Rabi model: bounds on ⟨a†a⟩

A doublet (σz = ±1, σ₊ = σ₋† = |↑⟩⟨↓|) couples to an untruncated oscillator a. In units of a's quantum,
H = a†a + 0.1σz + 0.2(a + a†)(σ₊ + σ₋).
Enclose ⟨a†a⟩ in the lowest of the states that H connects to |0,↓⟩ (no quanta).

Bounds are rounded outwards (lower ones down, upper ones up), and pivots are rounded down. Widths come from the printed numbers.

aσ₊ annihilates |0,↓⟩, and a†σ₊ and a†σ₋ alternately generate |0,↓⟩, |1,↑⟩, |2,↓⟩, |3,↑⟩, |4,↓⟩, …. In this chain d(n) = ⟨n|H|n⟩ and β(n) = ⟨n−1|H|n⟩², counting sites from 0.
|2j,↓⟩: d(2j) = 2j − 0.1, β(2j) = 0.04(2j).
|2j+1,↑⟩: d(2j+1) = (2j+1) + 0.1 = 2j + 1.1, β(2j+1) = 0.04(2j+1).
Thus d = −0.1, 1.1, 1.9, 3.1, 3.9, 5.1, 5.9, 7.1, … and β = 0, 0.04, 0.08, 0.12, 0.16, 0.2, 0.24, 0.28, ….

The lowest state is a trial state for H + εa†a, whose lowest level therefore obeys E(ε) ≤ E(0) + ε⟨a†a⟩. So E(0) is needed from above, and E(±ε) from below. The state ψ = (50, −8, 1) has Σψ² = 2565 and Σdψ² = −250 + 70.4 + 1.9 = −177.7, and the links subtract 2(400√0.04 + 8√0.08) ≥ 164.52, so ⟨H⟩ ≤ (−177.7 − 164.52)/2565 ≤ −0.1334. Its own value of a†a, (64 + 2)/2565 ≈ 0.0257, is no bound.

For ε = 0.05, d(2j) = 2.1j − 0.1 and d(2j+1) = 2.1j + 1.15. For any weight q > 0, a link can lower the energy by at most qψ(n)² + (β/q)ψ(n−1)², by a completed square. So H ≥ diag R, with R(n) = d(n) − q(n) − β(n+1)/q(n+1) and q(0) = 0. The weights q(2j) = 0.8(2j) and q(2j+1) = 0.8(2j+1) give
R(2j) = 2.1j − 0.1 − 0.8(2j) − 0.05 = 0.5j − 0.15,
R(2j+1) = 2.1j + 1.15 − 0.8(2j+1) − 0.05 = 0.5j + 0.3.
Beyond site 3, R(n) ≥ R(4) = 0.85 ≥ x = −0.1323, so there the pivots of H − x, eliminated inwards by p(n) = d(n) − x − β(n+1)/p(n+1), are at least q(n). From q(4) = 3.2, rounding down:
p(3): 3.3823 − 0.16/3.2 → 3.3323
p(2): 2.1323 − 0.12/3.3323 → 2.0962
p(1): 1.2823 − 0.08/2.0962 → 1.2441
p(0): 0.0323 − 0.04/1.2441 → 0.0001
All are positive, so E(0.05) ≥ −0.1323.

For ε = −0.05, d(2j) = 1.9j − 0.1 and d(2j+1) = 1.9j + 1.05. The same q gives R(2j) = 0.3j − 0.15 and R(2j+1) = 0.3j + 0.2. Beyond site 3, R(n) ≥ R(4) = 0.45 ≥ x = −0.1352, and from q(4) = 3.2:
p(3): 3.0852 − 0.16/3.2 → 3.0352
p(2): 1.9352 − 0.12/3.0352 → 1.8956
p(1): 1.1852 − 0.08/1.8956 → 1.1429
p(0): 0.0352 − 0.04/1.1429 → 0.0002
So E(−0.05) ≥ −0.1352.

Hence ⟨a†a⟩ ≥ (−0.1323 + 0.1334)/0.05 = 0.022 and ⟨a†a⟩ ≤ (−0.1334 + 0.1352)/0.05 = 0.036. With more digits in the energies, and ⟨a†a⟩ ≈ 0.0284 as the scale:
last site kept | ε | lower | upper | width/⟨a†a⟩
1 | ±0.1 | 0.012 | 0.044 | 1.1
1 | ±0.01 | −0.11 | 0.17 | 9.9
1 | ±0.001 | −1.31 | 1.37 | 94
3 | ±0.1 | 0.0261 | 0.0312 | 0.18
3 | ±0.01 | 0.02814 | 0.02870 | 0.020
3 | ±0.001 | 0.02807 | 0.02877 | 0.025
5 | ±0.1 | 0.0261 | 0.0312 | 0.18
5 | ±0.01 | 0.02817 | 0.02867 | 0.018
5 | ±0.001 | 0.028393 | 0.028443 | 0.0018

The curvature −E″(0) ≈ 0.049 adds about 0.049|ε| to the width at small ε, while errors in the energies are divided by |ε|. From the row with last site 5 and ε = ±0.001, 0.028393 ≤ ⟨a†a⟩ ≤ 0.028443.